Quenched free energy of a disordered interface between two walls

An interface has heights 0 to 3, and at each step stays level, with weight x, or moves by one. It then gains the weight u at height 0 or v at height 3. Steps are independently of type A with (x, u) = (6, 6) or B with (x, u) = (4, 2), with probabilities 4/5 and 1/5, and v = 1 throughout. Bound γ = lim ⟨ln Z⟩/N = −βf per step.

Bounds are rounded outwards (lower ones down, upper ones up), as are the least and greatest ratios below. Gaps come from the printed numbers.

The state is the height. From the old state (row) to the new (column), the transfer matrices are A = [36 1 0 0; 6 6 1 0; 0 1 6 1; 0 0 1 6] and B = [8 1 0 0; 2 4 1 0; 0 1 4 1; 0 0 1 4].

By Jensen, averaging Z itself bounds γ from above: (4/5)A + (1/5)B = [152 5 0 0; 26 28 5 0; 0 5 28 5; 0 0 5 28]/5 has top eigenvalue 30.6083, so γ ≤ 3.4213. Multiplying each type's matrix by some c > 0 only adds ⟨ln c⟩ to γ, but can improve this annealed bound (Morita). Annealing shifts the types' frequencies to 0.946 and 0.054, and c = (1, 4) counters that. It gives [176 8 0 0; 32 40 8 0; 0 8 40 8; 0 0 8 40]/5, with eigenvalue 35.5726, and subtracting (1/5) ln 4 leaves γ ≤ 3.2944. Such weights on runs of 2, 3 and 4 steps give 3.2937277, 3.2937275 and 3.2937275. From below, ln Z is convex in the entries' logarithms, so each entry may be replaced by its geometric mean: [26.6477 1 0 0; 4.81645 5.53265 1 0; 0 1 5.53265 1; 0 0 1 5.53265] has eigenvalue 26.8739, and γ ≥ 3.2911.

End the product of matrices with the column e = (1, 1, 2, 1), which doesn't change γ. A step M after the k steps W multiplies Z by a weighted mean of the ratios of WMe's components to We's, whatever came earlier. So the mean logarithms of the least and greatest ratio bound γ.
k = 0: Ae = (37, 14, 14, 8): 7 to 37; Be = (9, 8, 10, 6): 5 to 9. So (4/5) ln 7 + (1/5) ln 5 ≤ γ ≤ (4/5) ln 37 + (1/5) ln 9, or 1.878 ≤ γ ≤ 3.329.
k = 1: AAe = (1346, 320, 106, 62): 53/7 to 1346/37; ABe = (332, 112, 74, 46): 37/7 to 332/37; BAe = (310, 144, 78, 46): 23/3 to 310/9; BBe = (80, 60, 54, 34): 27/5 to 80/9. So (16/25) ln(53/7) + (4/25) ln(37/7) + (4/25) ln(23/3) + (1/25) ln(27/5) ≤ γ ≤ (16/25) ln(1346/37) + (4/25) ln(332/37) + (4/25) ln(310/9) + (1/25) ln(80/9), or 1.955 ≤ γ ≤ 3.305.
k = 2: AAAe = (48776, 10102, 1018, 478): 239/31 to 36.238; AABe = (12064, 2738, 602, 350): 175/31 to 8.963; ABAe = (11304, 2802, 658, 354): 177/23 to 2826/83; ABBe = (2940, 894, 418, 258): 129/23 to 735/83; BAAe = (11088, 4078, 806, 354): 177/23 to 35.768; BABe = (2768, 1186, 454, 258): 129/23 to 8.930; BBAe = (2624, 1274, 502, 262): 131/17 to 164/5; BBBe = (700, 454, 310, 190): 95/17 to 35/4. The unrounded ratios give 1.979 ≤ γ ≤ 3.298.
k = 3: AAAAe = (1766038, 354286, 16688, 3886): 8.129 to 36.208; AAABe = (437042, 89414, 6700, 2702): 5.652 to 8.961; AABAe = (409746, 85294, 7104, 2782): 7.948 to 33.965; AABBe = (106734, 23422, 3660, 1966): 983/175 to 8.848; ABAAe = (403246, 91802, 9268, 2930): 8.276 to 35.673; ABABe = (100834, 24178, 4168, 2002): 5.655 to 8.921; ABBAe = (95738, 23890, 4548, 2074): 8.038 to 32.564; ABBBe = (25654, 7234, 2504, 1450): 725/129 to 8.726; BAAAe = (400310, 138978, 14652, 2930): 8.276 to 36.103; BAABe = (99250, 35682, 5496, 2002): 5.655 to 8.952; BABAe = (93234, 34474, 5788, 2074): 8.038 to 33.683; BABBe = (24414, 9874, 2824, 1450): 725/129 to 8.821; BBAAe = (92782, 39294, 7656, 2222): 8.480 to 35.359; BBABe = (23330, 10734, 3260, 1486): 743/131 to 8.892; BBBAe = (22266, 10846, 3544, 1550): 155/19 to 31.809; BBBBe = (6054, 3526, 1884, 1070): 107/19 to 8.649. The unrounded ratios give 2.024 ≤ γ ≤ 3.295.

Gaps are relative to the plain annealed bound's excess over the last row's midpoint, 0.128.
k | sequences | γ ≥ | γ ≤ | gap | time
3 | 16 | 2.024 | 3.295 | 993% | <0.01 s
4 | 32 | 2.203 | 3.295 | 853% | <0.01 s
5 | 64 | 2.574 | 3.294 | 563% | <0.01 s
6 | 128 | 2.950 | 3.294 | 269% | <0.01 s
7 | 256 | 3.164 | 3.294 | 102% | <0.01 s
8 | 512 | 3.251 | 3.294 | 34% | <0.01 s
10 | 2,048 | 3.2898 | 3.2938 | 3.1% | 0.01 s
12 | 8,192 | 3.29339 | 3.29373 | 0.27% | 0.05 s
14 | 32,768 | 3.293699 | 3.293728 | 0.023% | 0.2 s
16 | 131,072 | 3.2937250 | 3.2937275 | 0.0020% | 0.8 s
18 | 524,288 | 3.29372723 | 3.29372744 | 0.00016% | 4 s

The periodic chain AABAA grows at 3.2930 per step, below γ. Long pure stretches, with eigenvalues 36.1989 and 8.4721, give 3.2986, above γ.